Conserved strings in an Ising model with transverse fields on some sites on a graph of five sites and five bonds

Each site has a spin ½ with Pauli matrices X, Y, Z, and a string is a product of these. Find the lowest eigenvalue E₀, and the next, of
  (a) H = Z₁Z₂ + 4Z₁Z₃ + 4Z₂Z₃ + 2Z₃Z₄ + Z₄Z₅ − 2X₁ − X₄
  (b) H = 3Z₁Z₂ + Z₁Z₃ + Z₂Z₃ + 3Z₃Z₄ + 3Z₄Z₅ − 2X₃ − 2X₅
  (c) H = −Z₁Z₂ − Z₁Z₃ − Z₂Z₃ − Z₃Z₄ − Z₄Z₅ − 4X₅
  (d) H = −2Z₁Z₂ − Z₁Z₃ − Z₂Z₃ − Z₃Z₄ − Z₄Z₅ − X₃ − 4X₅

Lower bounds are rounded down. Percentages come from the rounded numbers as printed.

(a) A sum Σ aP of mutually anticommuting strings squares to Σ a², so it is at least −√(Σ a²). Splitting the terms into such groups,
  −2X₁ + 4Z₁Z₃ ≥ −√(4 + 16) = −2√5
  −X₄ + 2Z₃Z₄ ≥ −√(1 + 4) = −√5
  Z₁Z₂ + 4Z₂Z₃ + Z₄Z₅ ≥ −6 (term by term)
and E₀ ≥ −6 − 3√5 ≥ −12.7083.

The independent strings q₁ = Z₂Z₃ and q₂ = Z₃Z₅ commute with each other and with every term, so each can be set to ±1. Since Z₁Z₃ = q₁·Z₁Z₂, Z₄Z₅ = q₂·Z₃Z₄, Z₂Z₃ = q₁,
  H = 4q₁ + (1 + 4q₁)Z₁Z₂ − 2X₁ + (2 + q₂)Z₃Z₄ − X₄.
Here Z₁Z₂ and X₁ anticommute, and Z₃Z₄ and X₄ anticommute, while the two groups commute. In a sector both groups and their product are traceless, so each gives a square root with either sign.

Each row is a sector. Its lowest level is the constant, if any, minus the length of each vector of coefficients.
q₁ q₂ | constant | coefficients of Z₁Z₂, X₁ | coefficients of Z₃Z₄, X₄ | lowest level
+ + | 4 | (5, −2) | (3, −1) | 4 − √10 − √29 ≈ −4.547
+ − | 4 | (5, −2) | (1, −1) | 4 − √2 − √29 ≈ −2.799
− + | −4 | (−3, −2) | (3, −1) | −4 − √10 − √13 ≈ −10.768
− − | −4 | (−3, −2) | (1, −1) | −4 − √2 − √13 ≈ −9.020

Each choice of the q's and of the roots' signs holds two states. So E₀ = −4 − √10 − √13 ≈ −10.7678, with two states. The next level is −4 − √2 − √13, and the gap is −√2 + √10 ≈ 1.7481. The first bound was 18% too low.

(b) Grouping the terms,
  −2X₃ + 3Z₃Z₄ ≥ −√(4 + 9) = −√13
  −2X₅ + 3Z₄Z₅ ≥ −√(4 + 9) = −√13
  3Z₁Z₂ + Z₁Z₃ + Z₂Z₃ ≥ −5 (term by term)
and E₀ ≥ −5 − 2√13 ≥ −12.2112.

The independent strings q₁ = Z₁Z₂ and q₂ = Z₁Z₄ commute with each other and with every term, so each can be set to ±1. Since Z₂Z₃ = q₁·Z₁Z₃, Z₃Z₄ = q₂·Z₁Z₃, Z₁Z₂ = q₁,
  H = 3q₁ + (1 + q₁ + 3q₂)Z₁Z₃ − 2X₃ + 3Z₄Z₅ − 2X₅.
Here Z₁Z₃ and X₃ anticommute, and Z₄Z₅ and X₅ anticommute, while the two groups commute. In a sector both groups and their product are traceless, so each gives a square root with either sign.

q₁ q₂ | constant | coefficients of Z₁Z₃, X₃ | coefficients of Z₄Z₅, X₅ | lowest level
+ + | 3 | (5, −2) | (3, −2) | 3 − √13 − √29 ≈ −5.991
+ − | 3 | (−1, −2) | (3, −2) | 3 − √5 − √13 ≈ −2.842
− + | −3 | (3, −2) | (3, −2) | −3 − 2√13 ≈ −10.211
− − | −3 | (−3, −2) | (3, −2) | −3 − 2√13 ≈ −10.211

Each choice of the q's and of the roots' signs holds two states. So E₀ = −3 − 2√13 ≈ −10.2111, with four states. The next level is 3 − √13 − √29, and the gap is 6 + √13 − √29 ≈ 4.2204. The first bound was 20% too low.

(c) Grouping the terms,
  −4X₅ − Z₄Z₅ ≥ −√(16 + 1) = −√17
  −Z₁Z₂ − Z₁Z₃ − Z₂Z₃ − Z₃Z₄ ≥ −4 (term by term)
and E₀ ≥ −4 − √17 ≥ −8.1232.

The independent strings q₁ = Z₁Z₂, q₂ = Z₁Z₃ and q₃ = Z₃Z₄ commute with each other and with every term, so each can be set to ±1. Since Z₁Z₂ = q₁, Z₁Z₃ = q₂, Z₂Z₃ = q₁q₂, Z₃Z₄ = q₃,
  H = −q₁ − q₂ − q₁q₂ − q₃ − Z₄Z₅ − 4X₅.
Here Z₄Z₅ and X₅ anticommute. In a sector their sum is traceless, and gives a square root with either sign.

q₁ q₂ q₃ | constant | coefficients of Z₄Z₅, X₅ | lowest level
+ + + | −4 | (−1, −4) | −4 − √17 ≈ −8.123
+ + − | −2 | (−1, −4) | −2 − √17 ≈ −6.123
+ − + | 0 | (−1, −4) | −√17 ≈ −4.123
+ − − | 2 | (−1, −4) | 2 − √17 ≈ −2.123
− + + | 0 | (−1, −4) | −√17 ≈ −4.123
− + − | 2 | (−1, −4) | 2 − √17 ≈ −2.123
− − + | 0 | (−1, −4) | −√17 ≈ −4.123
− − − | 2 | (−1, −4) | 2 − √17 ≈ −2.123

Each choice of the q's and of the roots' signs holds two states. So E₀ = −4 − √17 ≈ −8.1231, with two states. The next level is −2 − √17, and the gap is 2. The first bound was already exact.

(d) Grouping the terms,
  −X₃ − Z₁Z₃ ≥ −√(1 + 1) = −√2
  −4X₅ − Z₄Z₅ ≥ −√(16 + 1) = −√17
  −2Z₁Z₂ − Z₂Z₃ − Z₃Z₄ ≥ −4 (term by term)
and E₀ ≥ −4 − √2 − √17 ≥ −9.5374.

The independent strings q₁ = Z₁Z₂ and q₂ = Z₁Z₄ commute with each other and with every term, so each can be set to ±1. Since Z₂Z₃ = q₁·Z₁Z₃, Z₃Z₄ = q₂·Z₁Z₃, Z₁Z₂ = q₁,
  H = −2q₁ + (−1 − q₁ − q₂)Z₁Z₃ − X₃ − Z₄Z₅ − 4X₅.
Here Z₁Z₃ and X₃ anticommute, and Z₄Z₅ and X₅ anticommute, while the two groups commute. In a sector both groups and their product are traceless, so each gives a square root with either sign.

q₁ q₂ | constant | coefficients of Z₁Z₃, X₃ | coefficients of Z₄Z₅, X₅ | lowest level
+ + | −2 | (−3, −1) | (−1, −4) | −2 − √10 − √17 ≈ −9.285
+ − | −2 | (−1, −1) | (−1, −4) | −2 − √2 − √17 ≈ −7.537
− + | 2 | (−1, −1) | (−1, −4) | 2 − √2 − √17 ≈ −3.537
− − | 2 | (1, −1) | (−1, −4) | 2 − √2 − √17 ≈ −3.537

Each choice of the q's and of the roots' signs holds two states. So E₀ = −2 − √10 − √17 ≈ −9.2854, with two states. The next level is −2 − √2 − √17, and the gap is −√2 + √10 ≈ 1.7481. The first bound was 2.7% too low.